Three protons and six neutrons in the 0g9/2 shell with an attraction in J = 5 pairs alone: bounds on the lowest I = 5/2, T = 3/2 level

Three protons and six neutrons occupy one j = 9/2 orbit, a finite basis of 20 states. In MeV,
H = −n₅,
where n_J counts the pairs of angular momentum J = 0, …, 9 (isospin 1 for even J, 0 for odd). The lowest level thus has as many J = 5 pairs as its quantum numbers permit. Bound E, the lowest of the 66 levels with total spin I = 5/2 and isospin T = 3/2.

Bounds are rounded outwards (lower ones down, upper ones up), and the certificate's collected terms down. Gaps and percentages come from the printed numbers.

⟨H⟩ depends only on the mean n_J ≥ 0, so minimizing it under any conditions that every state obeys bounds E from below. There are 9·8/2 = 36 pairs, so E ≥ 36·(−1) = −36. Written as a sum over pairs, T² fixes Y = n₀ + n₂ + n₄ + n₆ + n₈ at T(T + 1)/2 + 3·9·7/8 = 51/2. Likewise I² fixes X = 2 n₁ + 6 n₂ + 12 n₃ + 20 n₄ + 30 n₅ + 42 n₆ + 56 n₇ + 72 n₈ + 90 n₉ at I(I + 1) + 9·7·j(j + 1) = 35/4 + 6237/4 = 1568. These sum rules give −10.50, at n₅ = 21/2, n₆ = 583/30 and n₈ = 91/15.

The square of the rank-k multipole operator (k = 2, …, 9) can't be negative. Recoupled into pairs, it is G_k = 9 + 2 Σ R_k(J) n_J ≥ 0, with R_k(J) = −10(−1)^J{9/2 9/2 J; 9/2 9/2 k} (a 6j symbol). The isovector one (k ≥ 1) is G′_k = 27 + 2 (Σ_(J even) − 3 Σ_(J odd)) R_k(J) n_J ≥ 0. The SO(5) quasi-spin Casimir gives n₀ = [(9 − v)(17 − v)/4 + t(t + 1) − 15/4]/10 at seniority v and reduced isospin t. State counting allows (v, t) = (3, 3/2), (3, 1/2), (5, 5/2), (5, 3/2) and (5, 1/2), with n₀ = 21/10, 9/5, 17/10, 6/5 and 9/10, and two more, down to 1/5, so 1/5 ≤ n₀ ≤ 21/10.

Of these 19 inequalities the minimum violates six. Each step imposes the violated one that raises the bound most. Only the closest runners-up are named, and bounds come from the unrounded minima.
1. G₅ = 9 − (858 n₀ + 338 n₁ − 247 n₂ − 387 n₃ − 17 n₄ + 339 n₅ + 104 n₆ − 376 n₇ + 204 n₈ − 36 n₉)/429 is −6.89 there. Imposing G₅ ≥ 0 gives E ≥ −9.48, at n₂ ≈ 9.2379, n₅ ≈ 9.4731, n₇ ≈ 1.0269 and n₈ ≈ 16.2621. In its place, G′₃ (which was −0.11) would give −10.49, G₂ (which was −18) would give no gain and G₆ (which was −6.0) would give no gain.
2. G′₃ = 27 − (6006 n₀ − 13650 n₁ + 2093 n₂ + 1665 n₃ − 2429 n₄ + 8127 n₅ − 1120 n₆ − 4704 n₇ + 2940 n₈ + 5292 n₉)/3003 is −19.4 there. Imposing G′₃ ≥ 0 gives E ≥ −8.17, at n₂ ≈ 2.89, n₄ ≈ 8.71, n₅ ≈ 8.16, n₇ ≈ 2.34 and n₈ ≈ 13.90. In its place, G₃ (which was −5.4) would give −8.89, G₄ (which was −4.7) would give −9.07 and n₀ ≥ 1/5 would give −9.22.
3. Imposing n₀ ≥ 1/5 gives E ≥ −7.97, at n₀ = 1/5, n₂ ≈ 3.05, n₄ ≈ 8.33, n₅ ≈ 7.96, n₇ ≈ 2.54 and n₈ ≈ 13.92. In its place, G₄ (which was −9.2) would give no gain.
4. G₄ = 9 + (2574 n₀ + 1534 n₁ + 39 n₂ − 1041 n₃ − 1051 n₄ − 51 n₅ + 984 n₆ + 664 n₇ − 1116 n₈ + 324 n₉)/1287 is −8.4 there. Imposing G₄ ≥ 0 gains nothing, but moves the minimum to n₀ = 1/5, n₂ ≈ 3.83, n₄ ≈ 4.55, n₅ ≈ 7.96, n₆ ≈ 4.83, n₇ ≈ 2.54 and n₈ ≈ 12.09.
5. G₂ = 9 + (66 n₀ + 58 n₁ + 43 n₂ + 23 n₃ + n₄ − 19 n₅ − 32 n₆ − 32 n₇ − 12 n₈ + 36 n₉)/33 is −1.6 there. Imposing G₂ ≥ 0 gives E ≥ −7.79, at n₀ = 1/5, n₁ ≈ 0.266, n₂ ≈ 4.37, n₄ ≈ 3.94, n₅ ≈ 7.79, n₆ ≈ 4.38, n₇ ≈ 2.45 and n₈ ≈ 12.61.
Now all 19 hold. For a certificate, subtract the conditions with rounded multipliers, collect terms, and give all 36 pairs the lowest coefficient:
H ≥ H − 0.192 G₅ − 0.1216 G′₃ − 0.5348 (n₀ − 1/5) − 0.04162 G₄ − 0.1121 G₂ − 0.4473 (Y − 51/2) − 0.006974 (X − 1568)
≥ 16.0536 − 0.6624 n₀ − 0.6621 n₁ − 0.6623 n₂ − 0.2340 n₃ − 0.6622 n₄ − 0.6623 n₅ − 0.6622 n₆ − 0.6621 n₇ − 0.6623 n₈ − 0.5623 n₉
≥ 16.0536 − 36·0.6624 ≥ −7.80. The unrounded certificate, which isn't printed, proves the stronger −7.79.
Leaving out one group at a time, the linear program falls to −8.70 without the odd-rank G_k, to −8.57 without the G′_k, to −7.97 without the even-rank G_k and to −7.90 without seniority.

Trial states in this sector bound E from above. One of greatest G₂, with n_J ≈ 1.11, 1.02, 4.91, 1.55, 5.61, 1.64, 5.14, 1.58, 8.74, 4.70, gives E ≤ −1.64. The best I = 5/2, T = 3/2 vector in 1,423 determinants (60 ms), with n_J ≈ 0.30, 0.55, 3.56, 0.86, 5.40, 4.58, 7.42, 1.84, 8.82, 2.67, gives E ≤ −4.57. The best vector's excess of 3.23 MeV over −7.80 comes from the certificate's terms (multiplier times value in the unrounded state), led by 0.1216·10.2 for G′₃ (38%), 0.192·3.22 for G₅ (19%), 0.1121·4.08 for G₂ (14%), 0.4284·0.860 for n₃ (11%) and 0.1001·2.67 for n₉ (8%). The other 10% is rounding and smaller terms.

For O of the form a†a†a† (T1) or a†a†a (T2), the three-body terms of O†O + OO† ≥ 0 cancel, which leaves 49 matrix conditions on the n_J, of size ≤ 10. Step 5 violates 28, above all T2 at rank 5/2 and isospin 1/2. That one implies −47 n₀ + 7 n₁ + 54 n₂ + 156 n₃ + 14 n₄ − 48 n₅ + n₆ + 15 n₇ − 16 n₈ + 21 n₉ ≥ 0, where step 5 has −251, and this cut alone gives −6.96. With all 49, a minimum (uncertified) has n_J ≈ 0.20, 0.40, 3.75, 0.74, 4.91, 5.60, 6.60, 2.01, 10.04, 1.74.
conditions | E ≥ | gap | time
sum rules | −10.50 | 240% | <1 ms
linear program | −7.79 | 130% | 2 ms
+ T1 | −7.25 | 109% | 20 ms
+ T2 | −5.61 | 42% | 50 ms
Gaps to the upper bound are shares of the 2.47 MeV of binding below −2.10, the mean energy of all T = 3/2 states. So −5.61 ≤ E ≤ −4.57 MeV, with the lower bound from the T2 row, whose own certificate isn't printed.

Nearby spins have these numbers of levels, two lower bounds and upper bound.
I | levels | linear program | + T1, T2 | E ≤
1/2 | 23 | −7.85 | −5.52 | −3.89
3/2 | 47 | −7.83 | −5.62 | −4.46
5/2 | 66 | −7.79 | −5.61 | −4.57
7/2 | 81 | −7.74 | −5.57 | −4.40
9/2 | 95 | −7.68 | −5.51 | −4.42
11/2 | 101 | −7.60 | −5.45 | −4.46
13/2 | 104 | −7.51 | −5.37 | −4.24
15/2 | 103 | −7.41 | −5.28 | −4.17
The lowest T = 3/2 level lies at or below −4.57. Run on all 23 possible spins, listed or not, the linear program leaves I ≤ 39/2 for it, the least bound among the rest being −4.44 at I = 41/2. Adding T1 and T2 leaves I ≤ 23/2, the least bound among the rest being −4.54 at I = 25/2.